The curvature of the energy in N for the spin-1/2 XXZ model on an open chain of four sites

The bonds ⟨ij⟩ are 1–2, 2–3, 3–4. H = Σ J [SᵢˣSⱼˣ + SᵢʸSⱼʸ + Δ SᵢᶻSⱼᶻ], in the sector whose total Sᶻ is N below its maximum. With E(N) the lowest eigenvalue, is G = E(N + 1) + E(N − 1) − 2E(N) positive?
  (a) N = 2; J = 4; Δ = 4
  (b) N = 2; J = 4; Δ = −2
  (c) N = 2; J = 4 on 2–3 and 8 elsewhere; Δ = 1

Bounds are rounded outwards (lower ones down, upper ones up). Percentages come from the rounded numbers as printed.

(a) Take N = 1. Turn sites 1 and 3 by π about z, which reverses the sign of the transverse terms (Marshall). No off-diagonal element is positive, so by Perron–Frobenius some ground state is nonnegative and has every symmetry. Up to the site permutation (1 4)(2 3), the amplitudes (with their weights) are ψ₁ on ↓↑↑↑ (2), ψ₂ on ↑↓↑↑ (2). The weight w counts the configurations that share an amplitude. H is symmetric for the squared norm Σ wψ², and ⟨H⟩ = Σ wψ(Hψ)/Σ wψ². On the amplitudes, H acts as
  (Hψ)₁ = 4ψ₁ − 2ψ₂
  (Hψ)₂ = −2ψ₁ − 6ψ₂
For any positive ψ, the lowest level is a weighted average of the entry-by-entry ratios Hψ/ψ, as the overlap of ψ with that nonnegative ground state shows. So the least ratio is a lower bound (Barta), while ⟨H⟩ is an upper bound. ψ = (6, 31) gives Hψ = (−38, −198), with ratios of about −6.33, −6.39. The least gives E(1) ≥ −198/31 ≥ −6.3871, and ⟨H⟩ = (−456 − 12276)/(72 + 1922) = −6366/997 ≤ −6.3851.

Take N = 2. The amplitudes (with their weights) are ψ₁ on ↓↓↑↑ (2), ψ₂ on ↓↑↓↑ (2), ψ₃ on ↓↑↑↓ (1), ψ₄ on ↑↓↓↑ (1). Now
  (Hψ)₁ = 4ψ₁ − 2ψ₂
  (Hψ)₂ = −2ψ₁ − 12ψ₂ − 2ψ₃ − 2ψ₄
  (Hψ)₃ = −4ψ₂ − 4ψ₃
  (Hψ)₄ = −4ψ₂ − 4ψ₄
ψ = (4, 32, 13, 13) gives Hψ = (−48, −444, −180, −180), with ratios of about −12, −13.875, −13.85, −13.85. The least gives E(2) ≥ −111/8 = −13.875, and ⟨H⟩ = (−384 − 28416 − 2340 − 2340)/(32 + 2048 + 169 + 169) = −180/13 ≤ −13.8461.

Take N = 3. The amplitudes (with their weights) are ψ₁ on ↓↓↓↑ (2), ψ₂ on ↓↓↑↓ (2). Now
  (Hψ)₁ = 4ψ₁ − 2ψ₂
  (Hψ)₂ = −2ψ₁ − 6ψ₂
ψ = (6, 31) gives Hψ = (−38, −198), with ratios of about −6.33, −6.39. The least gives E(3) ≥ −198/31 ≥ −6.3871, and ⟨H⟩ = (−456 − 12276)/(72 + 1922) = −6366/997 ≤ −6.3851.

Hence G ≥ −6.3871 − 6.3871 − 2·(−13.8461) = 14.918 and G ≤ −6.3851 − 6.3851 − 2·(−13.875) = 14.9798, a range of 0.41% of the uncertified numerical value 14.927. So G > 0, and at any chemical potential μ strictly between −7.459 and 7.459, E − μN is lower at N = 2 than at 1 or 3.

(b) Take N = 1. Up to the site permutation (1 4)(2 3), the amplitudes (with their weights) are ψ₁ on ↓↑↑↑ (2), ψ₂ on ↑↓↑↑ (2). Now
  (Hψ)₁ = −2ψ₁ − 2ψ₂
  (Hψ)₂ = −2ψ₁
ψ = (21, 13) gives Hψ = (−68, −42), with ratios of about −3.24, −3.23. The least gives E(1) ≥ −68/21 ≥ −3.2381, and ⟨H⟩ = (−2856 − 1092)/(882 + 338) = −987/305 ≤ −3.2360.

Take N = 2. The amplitudes (with their weights) are ψ₁ on ↓↓↑↑ (2), ψ₂ on ↓↑↓↑ (2), ψ₃ on ↓↑↑↓ (1), ψ₄ on ↑↓↓↑ (1). Now
  (Hψ)₁ = −2ψ₁ − 2ψ₂
  (Hψ)₂ = −2ψ₁ + 6ψ₂ − 2ψ₃ − 2ψ₄
  (Hψ)₃ = −4ψ₂ + 2ψ₃
  (Hψ)₄ = −4ψ₂ + 2ψ₄
ψ = (37, 14, 12, 12) gives Hψ = (−102, −38, −32, −32), with ratios of about −2.76, −2.71, −2.67, −2.67. The least gives E(2) ≥ −102/37 ≥ −2.7568, and ⟨H⟩ = (−7548 − 1064 − 384 − 384)/(2738 + 392 + 144 + 144) = −4690/1709 ≤ −2.7442.

Take N = 3. The amplitudes (with their weights) are ψ₁ on ↓↓↓↑ (2), ψ₂ on ↓↓↑↓ (2). Now
  (Hψ)₁ = −2ψ₁ − 2ψ₂
  (Hψ)₂ = −2ψ₁
ψ = (21, 13) gives Hψ = (−68, −42), with ratios of about −3.24, −3.23. The least gives E(3) ≥ −68/21 ≥ −3.2381, and ⟨H⟩ = (−2856 − 1092)/(882 + 338) = −987/305 ≤ −3.2360.

Hence G ≥ −3.2381 − 3.2381 − 2·(−2.7442) = −0.9878 and G ≤ −3.236 − 3.236 − 2·(−2.7568) = −0.9584, a range of 3.0% of the numerical value −0.983. So G < 0, and N = 2 minimizes E − μN at no chemical potential μ.

(c) Take N = 1. Up to the site permutation (1 4)(2 3), the amplitudes (with their weights) are ψ₁ on ↓↑↑↑ (2), ψ₂ on ↑↓↑↑ (2). Now
  (Hψ)₁ = ψ₁ − 4ψ₂
  (Hψ)₂ = −4ψ₁ − 3ψ₂
ψ = (13, 21) gives Hψ = (−71, −115), with ratios of about −5.46, −5.48. The least gives E(1) ≥ −115/21 ≥ −5.4762, and ⟨H⟩ = (−1846 − 4830)/(338 + 882) = −1669/305 ≤ −5.4721.

Take N = 2. The amplitudes (with their weights) are ψ₁ on ↓↓↑↑ (2), ψ₂ on ↓↑↓↑ (2), ψ₃ on ↓↑↑↓ (1), ψ₄ on ↑↓↓↑ (1). Now
  (Hψ)₁ = 3ψ₁ − 2ψ₂
  (Hψ)₂ = −2ψ₁ − 5ψ₂ − 4ψ₃ − 4ψ₄
  (Hψ)₃ = −8ψ₂ − 3ψ₃
  (Hψ)₄ = −8ψ₂ − 3ψ₄
ψ = (5, 38, 33, 33) gives Hψ = (−61, −464, −403, −403), with ratios of about −12.2, −12.21, −12.21, −12.21. The least gives E(2) ≥ −403/33 ≥ −12.2122, and ⟨H⟩ = (−610 − 35264 − 13299 − 13299)/(50 + 2888 + 1089 + 1089) ≤ −12.2111.

Take N = 3. The amplitudes (with their weights) are ψ₁ on ↓↓↓↑ (2), ψ₂ on ↓↓↑↓ (2). Now
  (Hψ)₁ = ψ₁ − 4ψ₂
  (Hψ)₂ = −4ψ₁ − 3ψ₂
ψ = (13, 21) gives Hψ = (−71, −115), with ratios of about −5.46, −5.48. The least gives E(3) ≥ −115/21 ≥ −5.4762, and ⟨H⟩ = (−1846 − 4830)/(338 + 882) = −1669/305 ≤ −5.4721.

Hence G ≥ −5.4762 − 5.4762 − 2·(−12.2111) = 13.4698 and G ≤ −5.4721 − 5.4721 − 2·(−12.2122) = 13.4802, a range of 0.077% of the numerical value 13.478. So G > 0, and at any chemical potential μ strictly between −6.7349 and 6.7349, E − μN is lower at N = 2 than at 1 or 3.